A bulk donor with Rashba coupling, in an in-plane Zeeman field

In effective atomic units, H = ½p² + 0.2(σ_xp_y − σ_yp_x) − 0.05σ_x − 1/r, with Pauli matrices σ. Enclose E, the lowest level with odd parity under x → −x combined with σ_x and even parity in z, in the 3D continuum.

Bounds are rounded outwards (lower ones down, upper ones up), and each ε up to which W ≥ 0 is proved is rounded down. Gaps and percentages come from the printed numbers.

Without the attraction, H₀ has the lowest band ½p² − √((0.2p_y − 0.05)² + (0.2p_x)²). At its minimum the spin lies along the field, and the energy is E₀ = −0.2²/2 − 0.05 = −0.07. Below, a label (m, spin) stands for its normalized projection on the mirror sector, so that m = 0 with ↑ has the spinor (|↑⟩ − |↓⟩)/√2.

Absorbing the coupling into a matrix gauge field costs at most (0.04 + 0.04)/2, so the diamagnetic inequality gives E ≥ −0.5 − 0.04 − 0.05 = −0.59. Giving 0.415p² to the attraction puts its lowest level in this sector, n = 1, at −0.5/0.83. Then the band of H₀ − 0.415p² starts at −0.2²/0.34 − 0.05 = −57/340. Together, E ≥ −0.7701. From above, the trial function e^(−λr) with nℓ, m, spin = 1s, 0, ↑ has ⟨H⟩ = 0.5λ² − λ + 0.05, and λ = 1 gives E ≤ −0.45.

To prove E ≥ ε, show that H − ε has no negative eigenvalue. For a share t of the kinetic energy, write H − ε = [t(p² + λ²)/2 − 1/r] + W. The bracket is diagonal in the Sturmians, which are Coulomb functions with the common exponent λ and ⟨1/r⟩ = 1. Its entries are tλn − 1, with n = radial nodes + ℓ + 1, so only the first few are negative. If W ≥ 0, then W ≥ WP(PWP)⁻¹PW for any projector P (Aronszajn), and with P on a few Sturmians that leaves a finite matrix. For one function φ, with w = ⟨s, Wφ⟩ on each Sturmian s, the determinant changes sign, so that one negative eigenvalue is lifted, if ⟨φ, Wφ⟩ + Σw²/(tλn − 1) < 0. Sturmians left out of a table have w = 0.

Take t = 0.76, λ = 1 and ε = −0.515. Then the band of H₀ − 0.38p² starts at −0.2²/0.48 − 0.05 = −2/15. That is at least ε + tλ²/2 = −0.135, so W ≥ 0. For the single Sturmian φ with nℓ, m, spin = 1s, 0, ↑,
  Wφ = [0.24/r + 0.015 + 0.2(σ_xp_y − σ_yp_x) − 0.05σ_x]φ.
The table has each operator's element between s and φ at λ = 1. By scaling, w is their sum with the weights 0.015, 0.2 and −0.05, plus 0.24 for s = φ.
s (nℓ, m, spin) | overlap | σ_xp_y − σ_yp_x | σ_x | w | tλn − 1 | w²/(tλn − 1)
1s, 0, ↑ | 1 | 0 | −1 | 0.3050 | −0.24 | −0.3876
2s, 0, ↑ | −√2/2 | 0 | √2/2 | −0.04596 | 0.52 | 0.004062
2p, 1, ↓ | 0 | −1 | 0 | −0.2000 | 0.52 | 0.07692
The last column and ⟨φ, Wφ⟩ = 0.3050 add up to −0.0016 < 0. That lifts the bracket's only negative entry, so E ≥ −0.515.

A mixture φ = Σ c·s does better, at t = 0.82, λ = 0.9 and ε = −0.495. Then the band of H₀ − 0.41p² starts at −0.2²/0.36 − 0.05 = −29/180. That covers ε + tλ²/2 = −0.1629. With ⟨X⟩ for ⟨s, Xφ⟩ at λ = 0.9,
  w = ⟨s, Wφ⟩ = 0.162·n·c + 0.09⟨1⟩ + 0.2⟨σ_xp_y − σ_yp_x⟩ − 0.05⟨σ_x⟩.
s (nℓ, m, spin) | c | ⟨1⟩ | ⟨σ_xp_y − σ_yp_x⟩ | ⟨σ_x⟩ | w | tλn − 1 | w²/(tλn − 1)
1s, 0, ↑ | 10 | 10.325 | −2.0000 | −10.325 | 2.6655 | −0.262 | −27.118
2s, 0, ↑ | 1 | −5.6345 | 0 | 5.6345 | −0.46483 | 0.476 | 0.45392
2p, 1, ↑ | 0 | 0 | 0 | 4.4444 | −0.22222 | 0.476 | 0.104
2p, 1, ↓ | 2 | 4.4444 | −10.000 | 0 | −0.95200 | 0.476 | 1.9040
3s, 0, ↑ | 0 | −1.36083 | 1.15470 | 1.36083 | 0.040424 | 1.214 | 0.00135
3p, 1, ↑ | 0 | 0 | 0 | −2.2222 | 0.11111 | 1.214 | 0.0102
3p, 1, ↓ | 0 | −2.2222 | −1.4142 | 0 | −0.48284 | 1.214 | 0.192
3d, 0, ↑ | 0 | 0 | −1.6330 | 0 | −0.32660 | 1.214 | 0.0879
Here Σ cw = 24.29 and the last column sums to −24.36. Their total is negative, so E ≥ −0.495.

Now P takes all Sturmians with n ≤ N. The upper bound is Rayleigh–Ritz's in the same shells, with its own λ, and both are checked in interval arithmetic.
N | functions | λ | t | lower | upper | gap/binding | seconds, given λ
1 | 1 | 1 | 0.76 | −0.514 | −0.450 | 0.15 | 0.009
2 | 4 | 1 | 0.73 | −0.49327 | −0.49189 | 0.0033 | 0.009
3 | 10 | 1 | 0.73 | −0.4927654 | −0.492734 | 7.4e-5 | 0.009
5 | 35 | 1 | 0.73 | −0.4927569052 | −0.4927568972 | 1.9e-8 | 0.01
The binding energy obeys 0.4227568972 ≤ E₀ − E ≤ 0.4227569052, and relative gaps use its lower end. The earlier lower bounds fall short of the best upper one by 23% (diamagnetic inequality), 66% (shared kinetic energy), 5.3% (one-function projection) and 0.53% (mixture).

Perturbation theory from −1/2 adds 0.05 at first order, and −0.04 (ℓ = 1) at second order. Its total, −0.49000, is above the best upper bound by 0.65% of the binding energy.

At N = 3 and λ = 1, a small t leaves more Sturmians with tλn < 1, and a large t makes W ≥ 0 fail sooner:
t | 1/(tλ) | W ≥ 0 is proved up to ε = | lower
0.07 | 14.3 | −0.1066 | none found
0.2 | 5.00 | −0.1750 | none found
0.4 | 2.50 | −0.2834 | −0.492840
0.73 | 1.37 | −0.4891 | −0.4927654
0.86 | 1.16 | −0.6229 | −0.623

The best Ritz function's moments (uncertified), with the first trial's in brackets, are ⟨1/r⟩ ≈ 0.994 (1.00), ⟨r⟩ ≈ 1.51 (1.50), ⟨σ_xp_y − σ_yp_x⟩ ≈ −0.407 (0) and ⟨σ_x⟩ ≈ −0.896 (−1.00). The weights of ℓ = 0, 1 and 2 are 0.9152, 0.0839 and 8.4e-4.

Other levels, bounded the same way:
sector | level | lower | upper | level − E ≥ | ≤
even mirror parity, even in z | 1 | −0.58580 | −0.58577 | −0.09305 | −0.09301
even mirror parity, odd in z | 1 | −0.20294 | −0.20293 | 0.28981 | 0.28983
odd mirror parity, odd in z | 1 | −0.14590 | −0.14588 | 0.34685 | 0.34688

Varying the Zeeman field:
Zeeman field | E₀ | binding at least | at most
0 | −0.02 | 0.51856 | 0.51859
0.025 | −0.045 | 0.47041 | 0.47045
0.05 | −0.07 | 0.42275 | 0.42276
0.1 | −0.12 | 0.32975 | 0.32976
0.2 | −0.22 | 0.17963 | 0.17964